Weighted clusters for the spin-1 Heisenberg model on the square-hexagon-dodecagon lattice with centred hexagons, J = (1, 0.3, 0.8, 0.5)

Spins 1 sit on the infinite square-hexagon-dodecagon lattice with centred hexagons. Its 2D cell has 14 sites (A1, A2, B1 to B12), and B8(0,1) is B8 shifted by (0,1) cells. Each cell's 30 bonds form four symmetry classes:
class 1, J₁ = 1: B1–B6, B2–B5, B3–B11, B4–B10, B7–B12, B8–B9 (making dimers)
class 2, J₂ = 0.3: B1–B8(0,1), B2–B3, B4–B7(−1,0), B5–B11, B6–B9(0,1), B10–B12(−1,0) (making dimers)
class 3, J₃ = 0.8: B1–B2, B3–B4, B5–B12, B6–B7, B8–B10, B9–B11 (making dimers)
class 4, J₄ = 0.5: A1–B1, A1–B2, A1–B5, A1–B6, A1–B7, A1–B12, A2–B3, A2–B4, A2–B8, A2–B9, A2–B10, A2–B11 (spokes, making six-arm stars)
H = Σ J Sᵢ·Sⱼ counts each bond once, with ħ = 1. Bound the ground-state energy per site, e.

Bounds are rounded outwards (lower ones down, upper ones up). Unless stated otherwise, gaps and percentages come from the printed numbers.

Let c₁, c₂, c₃, c₄ be the means of ⟨S·S⟩ over each class. Then e = (3/7)c₁ + (9/70)c₂ + (12/35)c₃ + (3/7)c₄. Adding angular momenta shows c₁ + c₃ ≥ −3 on a two-arm star (B1, B2, B6), c₁ + c₂ + c₃ ≥ −4 on a three-arm star (B1, B2, B6, B8(0,1)), c₁ + 2c₄ ≥ −3 on a triangle (A1, B1, B6) and c₃ + 2c₄ ≥ −3 on a triangle (A1, B1, B2). Multiplying by 0.15, 9/70, 0.15 and 9/140 and summing gives e ≥ −1.6072.

Any state bounds e from above. These repeat a unit along the given cell vectors, perhaps with commuting or disjoint gates on top, so that interval arithmetic can evaluate them on the infinite lattice.
optimized unit | repeated by | e ≤
14 unentangled spins | (1,0) (0,1) | −0.9297
14 spins with 30 commuting gates exp(−iθSᶻSᶻ), one a bond, in local axes | (1,0) (0,1) | −1.1337
two 7-site clusters | (1,0) (0,1) | −1.1884
four 7-site clusters joined by four 3-site and eight 2-site gates | (1,0) (1,−2) | −1.2007

For Anderson's cluster bound, spread one cell's total couplings, 6 for c₁, 1.8 for c₂, 4.8 for c₃ and 6 for c₄, over the matching terms in a cluster, to make an operator W. Averaged over its symmetry copies, ⟨W⟩ = 14e in the ground state, so e ≥ λ/14 for its lowest eigenvalue λ. The weights can be tuned, and other terms added with weights that cancel over equivalent places, since neither changes that average. These are five of 38 clusters tried with tuned weights, each the best trade-off of bound and simplicity in its size range, except IV, picked as a weaker contrast:
I, B1 with its four neighbours and one further site: B1, B6, A1, B2, B8(0,1), B5
II, B1 with its four neighbours and two further sites: B1, B6, A1, B2, B8(0,1), B7, B12
III, A1 with its six neighbours and one further site: A1, B7, B6, B1, B2, B5, B12, B10(1,0)
IV, a square with four of its six neighbours: B1, B6, B9(0,1), B8(0,1), A2(0,1), A1, B7, B10(0,1)
V, a triangle with four of its six neighbours and three further sites: A1, B1, B2, B7, B12, B4(1,0), B10(1,0), A2(1,0), B5, B6

The table has certified lower bounds on e, with the number of free weights in brackets. The gap is from a row's best bound to the best trial state's energy, relative to that energy's magnitude, 1.2007.
cluster | sites | bonds by class | equal weights | tuned weights | added pair terms | added four-site terms | gap | seconds
I | 6 | 2+1+1+4 | −1.3665 | −1.2864 (4) | −1.2808 (10) | −1.2796 (16) | 6.6% | 0.3
II | 7 | 2+1+2+5 | −1.4016 | −1.2716 (6) | −1.2599 (20) | −1.2594 (43) | 4.9% | 1
III | 8 | 3+1+3+6 | −1.2885 | −1.2628 (9) | −1.2551 (32) | −1.2547 (115) | 4.5% | 39
IV | 8 | 2+2+2+6 | −1.4955 | −1.2861 (2) | −1.2670 (8) | −1.2653 (18) | 5.4% | 1
V | 10 | 4+2+3+8 | −1.2821 | −1.2528 (6) | −1.2449 (20) | not run | 3.7% | 27
On V, tuned weights close 36% of the gap from −1.2821 and added pair terms 9.7%. The 7 sites of II beat the 8 of IV by 0.0059.

Number the sites of V from 1 to 10. Each row's terms share its weight evenly.
for | terms | equal weight | mean in a ground state of that W | tuned weight
c₁ | 2–10, 3–9 | 3 | −1.371 | 1.96
c₁ | 4–5 | 1.5 | −1.206 | 3.93
c₁ | 6–7 | 1.5 | −1.296 | 0.11
c₂ | 4–6, 5–7 | 1.8 | −1.067 | 1.8
c₃ | 2–3 | 1.6 | −1.388 | 0.46
c₃ | 4–10, 5–9 | 3.2 | −1.329 | 4.34
c₄ | 1–2, 1–3 | 1.5 | −0.182 | 0.65
c₄ | 1–4, 1–5 | 1.5 | −0.224 | 3.59
c₄ | 1–9, 1–10 | 1.5 | −0.173 | 1.52
c₄ | 6–8, 7–8 | 1.5 | −0.548 | 0.24
Equal weights let c₄ be −0.548 on 6–8 but −0.173 on the equivalent 1–9. Tuning gives these two terms the weights 0.12 and 0.76, and both means become −0.279 in a mixture of the tuned W's lowest states. For total Sᶻ = 0, 1, 2, 3, 4, W's lowest levels are −17.5395, −17.5395, −17.3303, −16.8341, −15.9600, and no other sector goes below the least of them. With these rounded weights, interval Cholesky factorization proves W ≥ −17.5396, so e ≥ −1.2529. The table's −1.2528 comes from a separate certificate, with the weights tuned to seven decimals.

That optimum still tells apart operators that the lattice makes equivalent. Added terms equalize the sets (a), (b) and (c) in turn, each the best of up to four tried, using five of the 14 further free weights.
set | added terms | mean just before its turn | weight
(a) | (S·S)² on 1–6, 1–7 | 1.072 | −0.49
(a) | (S·S)² on 4–8, 5–8 | 1.270 | 0.49
(b) | (S·S)² on 1–2, 1–3 | 1.091 | −0.2
(b) | (S·S)² on 1–4, 1–5 | 1.125 | 0.42
(b) | (S·S)² on 1–9, 1–10 | 1.083 | −0.39
(b) | (S·S)² on 6–8, 7–8 | 1.181 | 0.17
(c) | S·S on 2–5, 3–4 | −0.768 | 0.24
(c) | S·S on 9–10 | −0.835 | −0.24
The ten earlier weights are now 1.67, 4.22, 0.11, 1.8, 0.49, 4.31, 0.74, 3.85, 1.25, 0.16. With this rounding, W ≥ −17.4348, so e ≥ −1.2454, a gain of 0.0075. With unrounded weights, the three steps bring 74%, 18% and 8% of the gain. The table's −1.2449 comes from a separate certificate, with all 20 free weights tuned to seven decimals.

The best lower bound is the table's entry for V with added pair terms, whose certificate isn't printed. So −1.2449 ≤ e ≤ −1.2007, which is 0.2710 to 0.3152 below the unentangled state's −0.9297.
uncertified mean | optimum of cluster V | best trial state | difference × coefficient in e
c₁ | −1.3637 | −1.3744 | −0.0046
c₂ | −0.9736 | −0.7101 | 0.0339
c₃ | −1.2063 | −1.1885 | 0.0061
c₄ | −0.2837 | −0.2636 | 0.0086
The last column adds up to 0.0440, which differs from cluster V's gap of 0.0442 owing to rounding.

Retuning cluster III, without added terms, at other values of J₂ gives these bounds, beside its uncertified means:
J₂ | e ≥ | c₁ | c₂ | c₃ | c₄
−0.3 | −1.2429 | −1.40 | 0.85 | −1.22 | −0.27
−0.1 | −1.1775 | −1.41 | 0.59 | −1.22 | −0.30
0.1 | −1.1795 | −1.40 | −0.71 | −1.21 | −0.31
0.5 | −1.3655 | −1.33 | −1.25 | −1.18 | −0.28
0.7 | −1.4765 | −1.30 | −1.33 | −1.17 | −0.28
1.1 | −1.7139 | −1.25 | −1.44 | −1.13 | −0.27
Used as a trial state at another J₂, the original ground state has energy e + ((3/7)c₂)(J₂ − 0.3), which can't be below that row's bound. Since e ≤ −1.2007, J₂ = 1.1 gives c₂ ≥ (−1.7139 + 1.2007)/(12/35) ≥ −1.497 and J₂ = 0.1 gives c₂ ≤ (−1.1795 + 1.2007)/(−3/35) ≤ −0.247.